Local energies for Rydberg atoms with blockade on a graph of six sites and seven bonds

The bonds ⟨ij⟩ are 1–2, 1–3, 2–3, 3–4, 3–5, 3–6, 5–6. Each atom is 0 or 1 (excited, at energy δ), and bonded atoms are never both excited. Each allowed flip has amplitude −g. Enclose the lowest eigenvalue E₀ for
  (a) g = 1; δ = 0
  (b) g = 1; δ = −3

Bounds are rounded outwards (lower ones down, upper ones up). Percentages come from the rounded numbers as printed.

(a) No off-diagonal element is positive, so by Perron–Frobenius some ground state is nonnegative and has every symmetry. Up to the site permutations (1 5 2 6) and (1 2), the amplitudes (with their weights) are ψ₁ on 000000 (1), ψ₂ on 100000 (4), ψ₃ on 001000 (1), ψ₄ on 000100 (1), ψ₅ on 100100 (4), ψ₆ on 100010 (4), ψ₇ on 100110 (4). The weight w counts the configurations that share an amplitude. H is symmetric for the squared norm Σ wψ², and ⟨H⟩ = Σ wψ(Hψ)/Σ wψ². On the amplitudes, H acts as
  (Hψ)₁ = −4ψ₂ − ψ₃ − ψ₄
  (Hψ)₂ = −ψ₁ − ψ₅ − 2ψ₆
  (Hψ)₃ = −ψ₁
  (Hψ)₄ = −ψ₁ − 4ψ₅
  (Hψ)₅ = −ψ₂ − ψ₄ − 2ψ₇
  (Hψ)₆ = −2ψ₂ − ψ₇
  (Hψ)₇ = −2ψ₅ − ψ₆
The row sums are −6, −4, −1, −5, −4, −3, −3, so E₀ ≥ −6 (Gershgorin).

For any positive ψ, the lowest level is a weighted average of the entry-by-entry ratios Hψ/ψ, as the overlap of ψ with that nonnegative ground state shows. So the least ratio is a lower bound (Barta), while ⟨H⟩ is an upper bound. ψ = (5, 3, 2, 5, 3, 2, 2) gives Hψ = (−19, −12, −5, −17, −12, −8, −8), with ratios −3.8, −4, −2.5, −3.4, −4, −4, −4. The least gives E₀ ≥ −4, and ⟨H⟩ = (−95 − 144 − 10 − 85 − 144 − 64 − 64)/(25 + 36 + 4 + 25 + 36 + 16 + 16) = −303/79 ≤ −3.8354.

ψ = (20, 13, 6, 19, 13, 9, 9) gives Hψ = (−77, −51, −20, −72, −50, −35, −35), with ratios of about −3.85, −3.92, −3.33, −3.79, −3.85, −3.89, −3.89. The least gives E₀ ≥ −51/13 ≥ −3.9231, and ⟨H⟩ = (−1540 − 2652 − 120 − 1368 − 2600 − 1260 − 1260)/(400 + 676 + 36 + 361 + 676 + 324 + 324) ≤ −3.8612.

ψ = (84, 56, 22, 79, 55, 39, 39) gives Hψ = (−325, −217, −84, −304, −213, −151, −149), with ratios of about −3.87, −3.875, −3.82, −3.85, −3.87, −3.87, −3.82. The least gives E₀ ≥ −31/8 = −3.875, and ⟨H⟩ = (−27300 − 48608 − 1848 − 24016 − 46860 − 23556 − 23244)/(7056 + 12544 + 484 + 6241 + 12100 + 6084 + 6084) ≤ −3.8628.

Hence −3.875 ≤ E₀ ≤ −3.8628, a gap of 0.32% of the trial energy's depth below the best unsymmetrized configuration (at 0). Numerically (uncertified) E₀ ≈ −3.8629, so the lower bound has over 99% of the slack.

(b) Now
  (Hψ)₁ = −4ψ₂ − ψ₃ − ψ₄
  (Hψ)₂ = −ψ₁ − 3ψ₂ − ψ₅ − 2ψ₆
  (Hψ)₃ = −ψ₁ − 3ψ₃
  (Hψ)₄ = −ψ₁ − 3ψ₄ − 4ψ₅
  (Hψ)₅ = −ψ₂ − ψ₄ − 6ψ₅ − 2ψ₇
  (Hψ)₆ = −2ψ₂ − 6ψ₆ − ψ₇
  (Hψ)₇ = −2ψ₅ − ψ₆ − 9ψ₇
The row sums are −6, −7, −4, −8, −10, −9, −12, so E₀ ≥ −12.

ψ = (2, 2, 1, 2, 3, 2, 5) gives Hψ = (−11, −15, −5, −20, −32, −21, −53), with ratios of about −5.5, −7.5, −5, −10, −10.67, −10.5, −10.6. The least gives E₀ ≥ −32/3 ≥ −10.6667, and ⟨H⟩ = (−22 − 120 − 5 − 40 − 384 − 168 − 1060)/(4 + 16 + 1 + 4 + 36 + 16 + 100) = −1799/177 ≤ −10.1638.

ψ = (2, 3, 1, 4, 7, 4, 12) gives Hψ = (−17, −26, −5, −42, −73, −42, −126), with ratios of about −8.5, −8.67, −5, −10.5, −10.43, −10.5, −10.5. The least gives E₀ ≥ −21/2 = −10.5, and ⟨H⟩ = (−34 − 312 − 5 − 168 − 2044 − 672 − 6048)/(4 + 36 + 1 + 16 + 196 + 64 + 576) = −9283/893 ≤ −10.3952.

ψ = (5, 8, 1, 15, 26, 14, 46) gives Hψ = (−48, −83, −8, −154, −271, −146, −480), with ratios of about −9.6, −10.375, −8, −10.27, −10.42, −10.43, −10.43. The least gives E₀ ≥ −240/23 ≥ −10.4348, and ⟨H⟩ = (−240 − 2656 − 8 − 2310 − 28184 − 8176 − 88320)/(25 + 256 + 1 + 225 + 2704 + 784 + 8464) ≤ −10.4257.

Hence −10.4348 ≤ E₀ ≤ −10.4257, a gap of 0.64% of the trial energy's depth below the best unsymmetrized configuration (at −9). Numerically E₀ ≈ −10.42609, so the lower bound has 96% of the slack.